Two-dimensional He⁺ in a harmonic well and in an electric field of 2, odd in x: a lower bound from the local energy, built term by term

An electron moves in the xz plane at distance r from a nucleus of charge 2 fixed at the origin. A harmonic trap centred on the origin has frequency 1.5 along z and 0 across. An electric field of 2 is parallel to z. E is the lowest level that is odd in x. In atomic units
  H = −∇²/2 + V, with V = −2/r + 2z + 9z²/8.
A large variational calculation gives E ≈ −1.077540 (computed). The task is to prove a lower bound without a basis set.

The configurations are |z| ≤ r. The lowest state is unique and has no nodes beyond those that its symmetry forces, so it is χ times a function of r and z, where χ = x. As ∇²χ = 0, ∇²(χf) = χΔf, where Δf = ∇²f + 2∇χ·∇f/χ. Then
  |∇r|² = 1, |∇z|² = 1, ∇r·∇z = z/r, Δr = 3/r, Δz = 0.

The local energy of φ = χ exp(−S) is
  W = Hφ/φ = V + ΔS/2 − |∇S|²/2.
For any state ψ of this form, integration by parts gives ⟨ψ|H − W|ψ⟩ = ∫|∇ψ − ψ∇φ/φ|²/2 ≥ 0, so E ≥ inf W (Barta's inequality). Here S must be finite inside the region. It may have cusps, but no kink across a line, which would add a delta function to W. W is concave in the coefficients of S, so optimizing them is a convex problem with one constraint for each configuration, and only a few constraints are active. Adding a multiple of f to S changes W at the rate Δf/2 − ∇S·∇f. It can raise the best bound by at most its coefficient times the sum of these rates, weighted by the active constraints' Lagrange multipliers. Limits are for ε → 0⁺. Where W diverges, the constraint is that its leading coefficient is not negative, and the rates are those of that coefficient. The rates use the printed coefficients. Multipliers and optimized values are only computed. The multipliers add up to 1, apart from those where W diverges, and negligible ones are left out. “Proved” means that W ≥ the bound, with its denominators cleared, was verified rigorously for all configurations by Bernstein subdivision. Proved bounds are rounded down, and the gaps and their percentages come from the bounds and E as printed.

Start with S = αr + βz, for which
  W = (3α − 4)/(2r) − α²/2 − β²/2 − αβz/r + 2z + 9z²/8.
With β = 0 and α = 1.34, E ≥ −1.79 is proved, which leaves a gap of 0.71 to the computed E.
At the optimum, the active constraints are:
  (1) r = 1/ε + 1, z = −1 (far away, at 90° to +z): W → −α²/2 − β²/2 − 7/8, multiplier 1
  (2) r = ε, z = 0 (at the origin, at 90° to +z): εW → 3α/2 − 2, multiplier 0.89
Constraint (1) lies on r = 1/ε + ℓ, z = −ℓ for some ℓ, where
  W → −α²/2 − β²/2 − 2ℓ + 9ℓ²/8.

Each new term comes from a scan of simple ones, with constants sized from the variational wave function. Every candidate in turn is added, with all the coefficients roughly optimized, and one is picked by how much of the gap it closes, with a penalty for a long Δf. The other candidates shown are sampled afterwards, favouring those that gain, but leaving out any that beat it or nearly tie. Pairs of the candidates shown are tried too, though some may be skipped. A pair is kept only if it looks clearly better than those tried that include the term picked and have no tiny coefficient. The search also tries dropping a term that it added earlier, or changing any constant in it. These tries are reported only when they are adopted.

Round 1. About 50 candidates are tried for a term γf, including these:
  f = ln(10 + r²), Δf = 8/(10 + r²) − 4r²/(10 + r²)².
  f = ln(1 + r − z), Δf = 3/(r(1 + r − z)) − 2/(1 + r − z)² + 2z/(r(1 + r − z)²).
  f = 1/(1 + r + z), Δf = −3/(r(1 + r + z)²) + 4/(1 + r + z)³ + 4z/(r(1 + r + z)³).
  f = z², Δf = 2.
  f = r² − z², Δf = 6. It makes ε²W → −2γ² at r = 1/ε, z = 0, so γ = 0.
With all the coefficients optimized again:
  f | rates at (1), (2) | weighted sum | best γ | bound
  ln(10 + r²) | 0, 0 | 0 | no gain (meaning under about 1% of what is left to gain)
  ln(1 + r − z) | 0, 1.5 | 1.3 | 0.29 | −1.60
  1/(1 + r + z) | 0, −1.5 | −1.3 | −0.25 | −1.64
  z² | 1, 0 | 1 | 0.33 | −1.48
Keep z², so that S = αr + βz + γz².
With γ = 0.33, β = 0.7 and α = 1.35, E ≥ −1.49 is proved, which leaves a gap of 0.41.
At the optimum, the active constraints are:
  (1) r = 1/ε + 0.85, z = −0.85 (far away, at 90° to +z): multiplier 0.61
  (2) r = 1.35, z = −1.35 (along −z): multiplier 0.25
  (3) r = 0.17, z = 0.17 (along +z): multiplier 0.14
Constraint (2) lies on r = ℓ, z = −ℓ for some ℓ, where
  W = (3α − 4)/(2ℓ) + γ − 2ℓ + 9ℓ²/8 − (α − β + 2γℓ)²/2.

Round 2. About 50 candidates are tried for a term δf, including these:
  f = ln(1 + r − z).
  f = r² − z². It makes ε²W → −2δ² at r = 1/ε, z = 0, so δ = 0.
  f = 1/(1 + r − z), Δf = −3/(r(1 + r − z)²) + 4/(1 + r − z)³ − 4z/(r(1 + r − z)³).
  f = z/(0.5 + r), Δf = 2z/(0.5 + r)³ − 5z/(r(0.5 + r)²).
  f = r²/(2 + r), Δf = 8/(2 + r) − 7r/(2 + r)² + 2r²/(2 + r)³.
With all the coefficients optimized again:
  f | rates at (1), (2), (3) | weighted sum | best δ | bound
  ln(1 + r − z) | 0, −0.68, 8.8 | 1.1 | 0.63 | −1.23
  1/(1 + r − z) | 0, 0.22, −8.8 | −1.2 | −0.71 | −1.21
  z/(0.5 + r) | 0, 0.74, −7.4 | −0.85 | −0.16 | −1.42
  r²/(2 + r) | −1.4, −0.17, 1.4 | −0.70 | −0.43 | −1.37
Keep 1/(1 + r − z), so that S = αr + βz + γz² + δ/(1 + r − z).
With δ = −0.7, γ = 0.42, β = 1.18 and α = 1.1, E ≥ −1.218 is proved, which leaves a gap of 0.14.
At the optimum, the active constraints are:
  (1) r = 1.05, z = −1.05 (along −z): multiplier 0.53
  (2) r = 1/ε + 0.66, z = −0.66 (far away, at 90° to +z): W → −0.5α² − 0.5β² + 1.32βγ − 0.8712γ² + γ − 0.82995, multiplier 0.27
  (3) r = 0.71, z = 0.26 (at 69° to +z): multiplier 0.2

Round 3. About 50 candidates are tried for a term ηf, including these:
  f = 1/(1 + r + z).
  f = ln(2 + z²), Δf = 2/(2 + z²) − 4z²/(2 + z²)².
  f = z²/(0.5 + r), Δf = 2/(0.5 + r) − 7z²/(r(0.5 + r)²) + 2z²/(0.5 + r)³.
  f = z/(5 + r), Δf = 2z/(5 + r)³ − 5z/(r(5 + r)²).
  f = z²/(5 + r)², Δf = 2/(5 + r)² − 14z²/(r(5 + r)³) + 6z²/(5 + r)⁴.
  f = z²/(5 + r), Δf = 2/(5 + r) − 7z²/(r(5 + r)²) + 2z²/(5 + r)³.
With all the coefficients optimized again:
  f | rates at (1), (2), (3) | weighted sum | best η | bound
  1/(1 + r + z) | −1.4, 0, 0.69 | −0.60 | −0.048 | −1.195
  ln(2 + z²) | −0.55, 0.60, 0.052 | −0.12 | −0.33 | −1.192
  z²/(0.5 + r) | −1.4, 0, 0.038 | −0.73 | −0.17 | −1.167
  z/(5 + r) | 0.19, 0, −0.29 | 0.043 | 1.8 | −1.195
  z²/(5 + r)² | −0.048, 0, 0.0032 | −0.025 | −7.4 | −1.154
  z²/(5 + r) | −0.23, 0, 0.024 | −0.12 | −1.9 | −1.152
Some of their pairs, including the one that looked best, as ηf + ζg:
  f | g | best η, ζ | bound
  ln(2 + z²) | z/(5 + r) | −0.25, 1.2 | −1.183
  z/(5 + r) | z²/(5 + r) | −1.6, −2.0 | −1.143
  ln(2 + z²) | z²/(5 + r) | −0.088, −1.8 | −1.148
  z/(5 + r) | z²/(5 + r)² | −2.3, −10 | −1.129
Keep z/(5 + r) and z²/(5 + r)², so that S = αr + βz + γz² + δ/(1 + r − z) + ηz/(5 + r) + ζz²/(5 + r)².
With ζ = −10, η = −2.3, δ = −0.5, γ = 0.687, β = 1.498 and α = 1.174, E ≥ −1.129 is proved, which leaves a gap of 0.051.
At the optimum, the active constraints are:
  (1) r = 1.68, z = −0.93 (at 124° to +z): multiplier 0.6
  (2) r = 0.68, z = 0.06 (at 85° to +z): multiplier 0.3
  (3) r = 1.8, z = −1.8 (along −z): multiplier 0.07
  (4) r = 1/ε + 0.2, z = 0.2 (far away, at 90° to +z): W → −α²/2 − β²/2 − 2βγ/5 − 2γ²/25 + γ + 89/200, multiplier 0.03
Constraint (4) lies on r = 1/ε + ℓ, z = ℓ for some ℓ, where
  W → γ − α²/2 + 2ℓ + 9ℓ²/8 − (β + 2γℓ)²/2.

Round 4. Try other constants in the term z/(5 + r), written as z/(k + r):
  k = 1: −1.111
  k = 2: −1.114
Keep k = 1, so that S = αr + βz + γz² + δ/(1 + r − z) + ηz/(1 + r) + ζz²/(5 + r)².
With ζ = −10, η = −0.41, δ = −0.44, γ = 0.689, β = 1.32 and α = 1.189, E ≥ −1.112 is proved, which leaves a gap of 0.034.

So far, S = 1.189r + 1.32z + 0.689z² − 0.44/(1 + r − z) − 0.41z/(1 + r) − 10z²/(5 + r)²
gives E ≥ −1.112. The gap is 4.8% of the first one. Optimized, all the terms give −1.111, and leaving out one that was added earlier would give:
  without z²: −1.39
  without 1/(1 + r − z): −1.211
  without z/(1 + r): −1.154

The search went further. Those steps are left out, as each gained little or was not proved, but they did lead to a better bound. The best one proved is E ≥ −1.11, which leaves a gap of 0.032, and comes from
  S = 1.185r + 1.31z + 0.689z² − 0.4/(1 + r − z) − 0.366z/(1 + r) − 10z²/(5 + r)² − 0.1z/(3 + r²).